Two fermions and an impurity in a one-dimensional trap

Two identical fermions A of mass 1 and an atom B of mass 1 move on a continuous line, each in a harmonic trap with ħ = ω = 1. Pairs repel by gδ(x − x′), with g(AB) = 1. E is the lowest level of even parity of the internal motion, without the centre of mass's ½.

Bounds are rounded outwards (lower ones down, upper ones up); a tiny safety margin can shift even round values. Gaps come from the printed numbers.

In mass-scaled coordinates this is a plane oscillator, where a pair of reduced mass μ makes a δ line of strength γ = g√μ: 1√(1/2) = 0.70711 for AB. Each ordering fills a wedge of angle φ, with cos²φ = (1/2) × (1/2)/1² = 1/4 (60.00°) for AAB and cos²φ = (1/2) × (1/2)/1² = 1/4 (60.00°) for ABA. Free levels are 3, 5, 5, 7, 7, 7, 9, 9, …, and hard cores on all three pairs give 1 + 180°/60.00° in AAB, so 3 ≤ E ≤ 4.

In the free state with (1, 1) quanta along and across AA, √π V = 2 × 0.70711 × 9/16 ≈ 0.795, so first order estimates 3 + 0.795/√π = 3.449.

Weinstein weakens each line by letting it act on only n Hermite modes. With G their free resolvent, each negative eigenvalue of 1/γ + G(ε) is a level lifted above ε. Take ε = 3.12 and the mode exp(−x²/2), which leaves 2.62 for the motion across. On one line G = Γ(−1.06)/2Γ(−0.56) = −2.2708. Between lines √π G = Σⱼ C(2j, j) 4⁻ʲ cos²ʲφ/(2j + 1 − ε):
AB and the other AB: −1/2.12 − (1/8)/0.12 + (3/128)/1.88 + (5/1024)/3.88 + 0.00107/5.88 + …, so the whole series gives G = −0.8460.
On the normalized difference of the AB modes, 1/γ + G = 1.4142 − 2.2708 + 0.8460 ≈ −0.011. Of one free level under 3.12, none can stay, so E ≥ 3.12. At 3.17, 0.512 lifts zero of one, too few.

Rayleigh–Ritz with polynomials in each wedge's polar coordinates gives upper bounds. Gaps are relative to the shift from 3, about 0.338.
n | trial functions | lower | upper | gap | time
1 | hard cores | 3.12 | 4.00 | 260% | 40 ms
2 | 10 | 3.3380 | 3.3466 | 2.5% | 40 ms
4 | 36 | 3.3380114 | 3.3380160 | 0.0014% | 50 ms
8 | 78 | 3.33801147 | 3.33801150 | 8.9×10⁻⁶% | 60 ms
So 3.33801147 ≤ E ≤ 3.33801150.

The same methods enclose the other low levels of this symmetry.
level | free | bounds (lower at n = 8) | all cores hard
second | 5 | [5.252932, 5.252934] | 3 + 180°/60.00° ≈ 6.000 in AAB
third | 5 | [5.383022, 5.383023] | 1 + 360°/60.00° ≈ 7.000 in AAB
fourth | 7 | [7.000000, 7.000001] | 1 + 360°/60.00° ≈ 7.000 in ABA
fifth | 7 | [7.217698, 7.217699] | 5 + 180°/60.00° ≈ 8.000 in AAB
sixth | 7 | [7.378122, 7.378123] | 3 + 360°/60.00° ≈ 9.000 in AAB

Scaling all couplings:
g(AB) | lower at n = 16 | upper
0.1 | 3.0435800 | 3.0435801
0.5 | 3.1940867 | 3.1940868
2 | 3.5267548 | 3.5267549
10 | 3.8713662 | 3.8713663